Contact forces on a line: energy bounds for AAAABC with masses 1 : 2 : 3

Particles on a continuous line, at zero total momentum, have H = Σpᵢ²/2mᵢ − Σgᵢⱼ δ(xᵢ − xⱼ), with ħ = 1, masses m_A = 1, m_B = 2 and m_C = 3, and couplings g_AA = 0, g_AB = 1, g_AC = 3 and g_BC = 4. Like particles are bosons. Bound the bottom E of the spectrum of AAAABC, and test its stability.

Bounds given as decimals are rounded outwards (lower ones down, upper ones up), and decimal values of ε down. Percentages come from the printed numbers.

Pairs. If the kinetic energy is shared out as Σaᵢⱼpᵢⱼ², with pᵢⱼ conjugate to xᵢ − xⱼ, each attractive pair contributes at least −g²/4a. With μ the reduced mass, the naive a = 1/(10μ) drops the pairs' overall motion, and Hall and Post's a = (mᵢ + mⱼ)/(2μΣm) does not. Their optimized version also mixes spectators' momenta into each pᵢⱼ (particles are numbered alphabetically). Percentages are gaps to the best upper bound, relative to its size.
The attractive pairs AB, AC and BC get a = (3/20, 2/15, 1/12) and E ≥ 4 × (−5/3) + 4 × (−135/8) − 48 = −733/6 (284%), or a = (1/4, 8/27, 25/108) and E ≥ 4 × (−1) + 4 × (−243/32) − 432/25 ≥ −51.66 (63%). With p₁₅ = (p₁ − p₅)/2 − (55/181)(p₂ + p₃ + p₄) − (56/181)p₆, p₁₆ = (p₁ − p₆)/2 − (127/328)(p₂ + p₃ + p₄) − (129/328)p₅ and p₅₆ = (p₅ − p₆)/2 − (17/104)(p₁ + p₂ + p₃ + p₄), the shares can be a = (0.1753, 0.4912, 0.3688), rounded down, and E ≥ −34.88 (9.7%).

Orderings. Cut space into the orderings of the particles, and split each contact's g into shares y and y′ for the two orderings that meet there. In one ordering, give the particles numbers u that step up by y from left to right. Completing the squares |∂ᵢΨ + 2mᵢuᵢΨ|², with Σmu shifted to 0, absorbs those shares and leaves the energy ε = −2[Σmu² − (Σmu)²/Σm], so E ≥ min ε. One choice is y = g/2. Another is Barta's, 2mᵢuᵢ = −∂ᵢ ln ψ for ψ = exp(−Σκᵢⱼ|xᵢ − xⱼ|) with κ = μg, and then ε is ψ's local energy. Mirror images are counted together.
Here κ = 0 (AA), 2/3 (AB), 9/4 (AC) and 24/5 (BC).
ordering | ε for y = g/2 | 2mu from ψ | its ε
AAAABC | −202/9 | −35/12, −35/12, −35/12, −35/12, −32/15, 69/5 | −49.90
AAAACB | −298/9 | −35/12, −35/12, −35/12, −35/12, 21/5, 112/15 | −33.90
AAABAC | −184/9 | −35/12, −35/12, −35/12, −52/15, −19/12, 69/5 | −48.76
AAABCA | −322/9 | −35/12, −35/12, −35/12, −52/15, 93/10, 35/12 | −1033/30
AAACAB | −304/9 | −35/12, −35/12, −35/12, −3/10, 19/12, 112/15 | −839/30
AAACBA | −370/9 | −35/12, −35/12, −35/12, −3/10, 92/15, 35/12 | −793/30
AABAAC | −18 | −35/12, −35/12, −24/5, −19/12, −19/12, 69/5 | −3493/72
AABACA | −32 | −35/12, −35/12, −24/5, −19/12, 93/10, 35/12 | −3077/90
AABCAA | −42 | −35/12, −35/12, −24/5, 24/5, 35/12, 35/12 | −26.62
AACAAB | −274/9 | −35/12, −35/12, −24/5, 19/12, 19/12, 112/15 | −691/24
AACABA | −328/9 | −35/12, −35/12, −24/5, 19/12, 92/15, 35/12 | −27.26
ABAAAC | −136/9 | −35/12, −92/15, −19/12, −19/12, −19/12, 69/5 | −49.16
ABAACA | −250/9 | −35/12, −92/15, −19/12, −19/12, 93/10, 35/12 | −209/6
ACAAAB | −208/9 | −35/12, −93/10, 19/12, 19/12, 19/12, 112/15 | −1091/30
BAAAAC | −106/9 | −112/15, −19/12, −19/12, −19/12, −19/12, 69/5 | −50.70
Halving is limited by AABCAA, where u = (0, 0, 1/2, 5/2, 4, 4) and E ≥ −2[205/4 − (33/2)²/9] = −42 (32%). Barta's choice is limited by BAAAAC, and gives E ≥ −50.70 (59%).

Best shares. Maximizing min ε, with y + y′ ≥ g at each contact, is a convex problem, whose solution is rounded here. The last column compares its multipliers with the orderings' probabilities in the best one-term trial state, each rounded so that they add up to 1.
ordering | y | ε | probability
AAAABC | 0, 0, 0, 0.77, 2.25 | −32.13 | 0.044 / 0.033
AAAACB | 0, 0, 0, 1.66, 1.75 | −32.11 | 0.058 / 0.052
AAABAC | 0, 0, 0.51, 0.23, 2.34 | −32.17 | 0.040 / 0.030
AAABCA | 0, 0, 0.56, 2.13, 0.66 | −32.18 | 0.115 / 0.114
AAACAB | 0, 0, 1.29, 1.34, 0.87 | −32.32 | 0.059 / 0.060
AAACBA | 0, 0, 1.34, 1.87, 0.13 | −32.11 | 0.130 / 0.144
AABAAC | 0, 0.28, 0.49, 0, 2.36 | −32.13 | 0.033 / 0.025
AABACA | 0, 0.31, 0.44, 2, 0.64 | −32.26 | 0.093 / 0.092
AABCAA | 0, 0.35, 2, 1, 0 | −32.12 | 0.156 / 0.178
AACAAB | 0, 0.93, 1.71, 0, 0.9 | −32.19 | 0.047 / 0.048
AACABA | 0, 0.97, 1.66, 0.65, 0.1 | −32.12 | 0.105 / 0.116
ABAAAC | 0.07, 0.72, 0, 0, 2.39 | −32.18 | 0.021 / 0.016
ABAACA | 0.09, 0.69, 0, 2.03, 0.61 | −32.20 | 0.062 / 0.060
ACAAAB | 0.58, 2.07, 0, 0, 0.91 | −32.06 | 0.028 / 0.025
BAAAAC | 0.93, 0, 0, 0, 2.42 | −32.12 | 0.009 / 0.007
So E ≥ −32.32, and with six decimals in y, E ≥ −32.16 (1.2%, 0.1 s).

Upper bounds. The state exp(−Σ c × gap between neighbours) is continuous if each rate c depends only on the two groups that the gap separates, and an ordering then has weight Π1/c, as does its mirror image.
Barta's ψ has c = 35/12 (A|AAABC), 112/15 (B|AAAAC), 69/5 (C|AAAAB), 35/6 (AA|AABC), 181/20 (AB|AAAC), 733/60 (AC|AAAB), 35/3 (BC|AAAA), 35/4 (AAA|ABC) and 319/30 (AAB|AAC), and the weighted mean of its unrounded ε gives E ≤ −31.43. Rates (3.2, 7.7, 12, 6.2, 9.5, 12, 11, 8.9, 11) give −31.70, and a sum of six such terms gives −31.79 (10 s).

Result. The same method bounds the fragments, whose energies are the break-up thresholds. For the whole cluster, −32.16 ≤ E ≤ −31.79. The thresholds obey E(AAABC) ≥ −26.39, E(AABC) + E(AA) ≥ −20.70, E(ABC) + E(AAA) ≥ −15.10 and E(AAAAC) ≥ −14.05, and the rest are no lower than the last, so AAAABC is stable by at least 5.4.